A metal ion with 7 nuclei, in a field

An electron spin 1/2 has H = 400 Sᶻ + Σ A S·I (model values, MHz) with 1 × ⁵⁹Co (I = 7/2, A = 50), 4 × ¹⁴N (I = 1, A = 4), 1 × ¹⁹F (I = 1/2, A = −6) and 1 × ¹⁹F (I = 1/2, A = −20). Bound the lowest energy E at M = Sᶻ + Σ Iᶻ = −5, 0 and 5.

Bounds are rounded outwards (lower ones down, upper ones up), and the pieces' minima and the coefficients in Hψ/ψ are rounded down. Gains and percentages come from the printed bounds.

A star of bonds has no sign problem, so by Perron–Frobenius each group's total spin K is maximal in the lowest state, K = (7/2, 4, 1/2, 1/2). Give each a piece A S·K + βSᶻ − μm, with m = Sᶻ + Kᶻ. These sum to H − μM if Σβ = 400 + 3μ, and then E ≥ μM + the sum of their minima. Their lower Breit–Rabi levels are −A/4 − μm − ½√(A²(K+½)² + 2Aβm + β²), or AK/2 ± β/2 − μm in the stretched states m = ±(K+½). With μ = 0, β = (369, 31, 0, 0) gives E ≥ −280.298 − 24.201 − 1.500 − 5.000 = −310.999 at every M.

Barta's bound is E ≥ min Hψ/ψ for any ψ > 0, with the off-diagonal elements made negative. View a group as 2K qubits with n up, and take ψ = Π zⁿ. To the diagonal energy, flip-flops add −Σ|A|z(2K − n)/2 with the electron up, and −Σ|A|n/(2z) with it down.

M = −5. The basis state Sᶻ = −1/2, Kᶻ = (1/2, −4, −1/2, −1/2) gives E ≤ −(400 + 50×1/2 − 4×4 + 6×1/2 + 20×1/2)/2 = −211. With μ = −23.5 the minima are:
  A = 50, β = 392, at m = 0: −12.5 − ½√(200² + 392²) ≥ −232.537
  A = 4, β = −6, at m = −9/2 (stretched): 8 + 3 − 105.75 ≥ −94.750
  A = −6, β = −26, at m = −1 (stretched): −1.5 + 13 − 23.5 ≥ −12.000
  A = −20, β = −30.5, at m = −1 (stretched): −5 + 15.25 − 23.5 ≥ −13.250
So E ≥ −232.537 − 94.750 − 12.000 − 13.250 + 117.5 = −235.037. With z = (2.05, 0.0568, 1, 1), Hψ/ψ is at least:
  electron up, Σn = 3: −261.659 + 76.25n₁ + 2.113n₂, least at (0, 1, 1, 1): −259.546
  electron down, Σn = 4: −111 − 37.196n₁ − 37.212n₂, least at (0, 4, 0, 0): −259.848
So E ≥ −259.848 by Barta. Diagonalizing 28 states certifies [−235.0140, −235.0139], with ⟨Kᶻ⟩ ≈ (0.44, −4.00, −0.50, −0.50).

M = 0. The basis state Sᶻ = −1/2, Kᶻ = (7/2, −2, −1/2, −1/2) gives E ≤ −(400 + 50×7/2 − 4×2 + 6×1/2 + 20×1/2)/2 = −290. With μ = −2.2 the minima are:
  A = 50, β = 337, at m = 3: −12.5 + 6.6 − ½√(200² + 101100 + 337²) ≥ −258.224
  A = 4, β = 63.4, at m = −5/2: −1 − 5.5 − ½√(18² − 1268 + 63.4²) ≥ −34.229
  A = −6, β = −3, at m = −1 (stretched): −1.5 + 1.5 − 2.2 ≥ −2.200
  A = −20, β = −4, at m = −1 (stretched): −5 + 2 − 2.2 ≥ −5.200
So E ≥ −258.224 − 34.229 − 2.200 − 5.200 = −299.853. With z = (2.6, 2.6, 1, 1), Hψ/ψ is at least:
  electron up, Σn = 8: −398.6 + 90n₁ + 7.2n₂, least at (0, 6, 1, 1): −355.4
  electron down, Σn = 9: −111 − 34.616n₁ − 2.77n₂, least at (7, 2, 0, 0): −358.852
So E ≥ −358.852 by Barta. Diagonalizing 62 states certifies [−297.9840, −297.9839], with ⟨Kᶻ⟩ ≈ (3.48, −2.00, −0.50, −0.50).

M = 5. The basis state Sᶻ = −1/2, Kᶻ = (7/2, 3, −1/2, −1/2) gives E ≤ −(400 + 50×7/2 + 4×3 + 6×1/2 + 20×1/2)/2 = −300. With μ = −1.6 the minima are:
  A = 50, β = 354.5, at m = 3: −12.5 + 4.8 − ½√(200² + 106350 + 354.5²) ≥ −268.478
  A = 4, β = 46.3, at m = 5/2: −1 + 4 − ½√(18² + 926 + 46.3²) ≥ −26.128
  A = −6, β = −2.6, at m = −1 (stretched): −1.5 + 1.3 − 1.6 ≥ −1.800
  A = −20, β = −3, at m = 0: 5 − ½√(20² + 3²) ≥ −5.112
So E ≥ −268.478 − 26.128 − 1.800 − 5.112 − 8 = −309.518. With z = (5.23, 76.8, 1, 1), Hψ/ψ is at least:
  electron up, Σn = 13: −2046.05 + 155.75n₁ + 155.6n₂, least at (3, 8, 1, 1): −334
  electron down, Σn = 14: −111 − 29.781n₁ − 2.027n₂, least at (7, 7, 0, 0): −333.656
So E ≥ −334 by Barta. Diagonalizing 28 states certifies [−307.6783, −307.6782], with ⟨Kᶻ⟩ ≈ (3.48, 3.00, −0.50, −0.50).

Each bound's distance from the upper end of E's enclosure, relative to that end's gain below the basis state. The last two bounds optimize a log ψ that is quadratic in the n's:
M | gain | pieces | Barta | quadratic, lower | quadratic, upper
−5 | 24.0139 | 0.096% | 103% | −235.0140 (<0.01%) | −235.0139 (<0.01%)
0 | 7.9839 | 23% | 762% | −299.18 (15%) | −297.9833 (<0.01%)
5 | 7.6782 | 24% | 343% | −308.18 (6.5%) | −307.6779 (<0.01%)